Bounds on the spin states of a linear trimer of e_g ions with six electrons

The cluster has six orbitals and six electrons, with model parameters in eV:
- ions A and C: orbitals z² and x²−y² at ε = 0, with x²−y² raised by 0.5; U = 5, J = 0.8
- ion B: orbitals z² and x²−y² at ε = −0.5, with x²−y² raised by 0.5; U = 5, J = 0.8
Each atom has Σ εᵢnᵢ + U Σ nᵢ↑nᵢ↓, plus Kanamori's (U − 5J/2)nᵢnⱼ − 2J Sᵢ·Sⱼ + J(c†ᵢ↑c†ᵢ↓cⱼ↓cⱼ↑ + h.c.) for each pair of its orbitals. The hopping −t Σσ (c†ᵢσ cⱼσ + h.c.) has t = 0.6 for A(z²)–B(z²) and B(z²)–C(z²); t = 0.15 for A(x²−y²)–B(x²−y²) and B(x²−y²)–C(x²−y²).

E(S) is this finite model's lowest energy with total spin S, measured from 8.3 eV, the rounded minimum without hopping. Which spin is lowest, and how much of the Hilbert space does a proof need?

Bounds are rounded outwards (lower ones down, upper ones up, after a tiny safety margin that can shift even round values). Unless stated otherwise, differences and percentages come from the printed numbers.

Write n(s) for an atom with n electrons and spin s. The atomic multiplets used below are
- A and C: 1(1/2) at 0 and 0.5; 2(1) at 3.1; 2(0) at 4.557, 4.7 and 6.443; 3(1/2) at 11.5 and 12
- B: 1(1/2) at −0.5 and 0; 2(1) at 2.1; 2(0) at 3.557, 3.7 and 5.443; 3(1/2) at 10 and 10.5

Sort the states of spin S into classes by the multiplet on each atom, merging classes that differ by a symmetry of the bond pattern. If a state's parts have lengths xₖ, then ⟨H⟩ ≥ Σ fₖxₖ² − 2Σ τₖₗxₖxₗ, where fₖ is class k's atomic energy and τₖₗ, for l < k, is the norm of the hopping between two classes. So this comparison matrix's lowest eigenvalue bounds E(S) from below. H also conserves the parity of the electron count in each of {A(z²), B(z²), C(z²)} and {A(x²−y²), B(x²−y²), C(x²−y²)}, so each parity sector can have its own matrix, and E(S) is at least the least of their bounds. Numerically a lowest state lies in (odd, odd) for S = 1 and 3. There the matrix has 45 classes for S = 1 and one class for S = 3, of which the table lists the main ones.

class | A B C | f | τ to earlier rows, S = 1 | τ to earlier rows, S = 3 | x² at the bound, S = 1 | true weight
1 | 2(1) 2(1) 2(1) | 0 | – | – | 0.907 | 0.943
2 | 2(1) 2(0) 2(1) | 1.6 | – | no such state | 0.013 | <10⁻⁵
3 | 2(1) 2(1) 2(0) | 1.6 | – | no such state | 0.008 | 0.002
4 | 2(1) 2(0) 2(0) | 2.914 | – | no such state | 0.0004 | 0.0002
5 | 2(1) 2(0) 2(0) | 3.2 | – | no such state | 0.002 | 0.001
6 | 2(1) 2(0) 2(0) | 3.1 + 3.557 + 6.443 − 8.3 = 4.8 | – | no such state | 0.0002 | 0.00003
7 | 2(1) 2(0) 2(0) | 3.1 + 5.443 + 4.557 − 8.3 = 4.8 | – | no such state | 0.0002 | 0.00004
8 | 2(1) 3(1/2) 1(1/2) | 3.1 + 10 + 0.5 − 8.3 = 5.3 | 0.949 to 1, 0.600 to 2, 0.424 to 3, 0.0899 to 4, 0.424 to 5, 0.162 to 6, 0.0499 to 7 | no such state | 0.036 | 0.029
9 | 2(1) 3(1/2) 1(1/2) | 3.1 + 10.5 − 8.3 = 5.3 | 0.237 to 1, 0.150 to 2, 0.106 to 3, 0.360 to 4, 0.106 to 5, 0.199 to 6, 0.649 to 7 | no such state | 0.003 | 0.002
10 | 3(1/2) 2(1) 1(1/2) | 5.8 | 0.600 to 8 | no such state | 0.001 | 0.0003
11 | 3(1/2) 1(1/2) 2(1) | 11.5 + 3.1 − 8.3 = 6.3 | 0.949 to 1, 0.600 to 2, 0.424 to 3, 0.0899 to 4, 0.424 to 5, 0.0499 to 6, 0.162 to 7, 0.600 to 10 | no such state | 0.026 | 0.021
12 | 3(1/2) 1(1/2) 2(1) | 12 − 0.5 + 3.1 − 8.3 = 6.3 | 0.237 to 1, 0.150 to 2, 0.106 to 3, 0.360 to 4, 0.106 to 5, 0.649 to 6, 0.199 to 7 | no such state | 0.002 | 0.001
13 | 2(0) 3(1/2) 1(1/2) | 6.9 | 0.600 to 3, 0.424 to 5, 0.520 to 10 | no such state | 0.0002 | <10⁻⁵
14 | 3(1/2) 2(0) 1(1/2) | 7.4 | 0.520 to 8, 0.520 to 11, 0.300 to 13 | no such state | 0.0006 | 0.0004
the rest | … | … | … | … | 0.0006 | 0.0002

With their entries unrounded, the whole matrices' lowest eigenvalues are at least −0.374 and −0.001. Next, keep all states below a cut in f. Alone they give an upper bound. Keeping their coupling to the rest, whose own block is replaced by floors from its comparison matrix, gives a lower bound. For S = 1 the cuts keep 3, 12, 68, 157 and 185 of 189 states. The last row is a verified diagonalization, and the others took 1.3 s in all.

method | E(0) | E(1) | E(2) | E(3)
classes by charge alone | ≥ −0.589 | ≥ −0.503 | ≥ −0.392 | ≥ −0.001
classes by multiplet | ≥ −0.290 | ≥ −0.374 | ≥ −0.220 | ≥ −0.001
classes by multiplet and parity | ≥ −0.290 | ≥ −0.374 | ≥ −0.220 | ≥ −0.001
cut at 1 eV | [−0.290, 0.001] | [−0.374, 0.001] | [−0.220, 0.001] | [−0.001, 0.001]
cut at 3 eV | [−0.290, 0.001] | [−0.374, 0.001] | [−0.220, 0.001] | [−0.001, 0.001]
cut at 6 eV | [−0.286, −0.143] | [−0.347, −0.177] | [−0.215, −0.112] | [−0.001, 0.001]
cut at 10 eV | [−0.266, −0.265] | [−0.330, −0.328] | [−0.215, −0.214] | [−0.001, 0.001]
cut at 16 eV | [−0.266, −0.265] | [−0.330, −0.328] | [−0.215, −0.214] | [−0.001, 0.001]
all states | [−0.2659, −0.2658] | [−0.3291, −0.3290] | [−0.2144, −0.2143] | [−0.0001, 0.0001]

For S = 1 the multiplet bound in the sector shown misses the last row's upper end by 0.045 eV, or 14% of |E(1)|, which measures the gain from hopping. Making the true state's couplings between classes all negative accounts for 6% of the unrounded slack; that part is interference around loops of classes. The ground state is a triplet, and the singlet is 63.1 to 63.3 meV higher. Given its upper bound, the rows down to classes by multiplet already exclude the other spins shown.

With every hopping scaled, the bound by multiplet and parity and a numerical eigenvector give these brackets.

factor | E(0) | E(1) | E(2) | E(3) | width/|E(1)|
0.25 | [−0.01672, −0.01661] | [−0.02095, −0.02075] | [−0.01255, −0.01252] | [−0.00001, 0.00001] | 0.96%
0.5 | [−0.0681, −0.0664] | [−0.0859, −0.0828] | [−0.05118, −0.05084] | [−0.00001, 0.00001] | 3.7%
1.5 | [−0.695, −0.595] | [−0.916, −0.727] | [−0.534, −0.513] | [−0.00001, 0.00001] | 26%
2 | [−1.288, −1.045] | [−1.709, −1.255] | [−0.999, −0.955] | [−0.00001, 0.00001] | 36%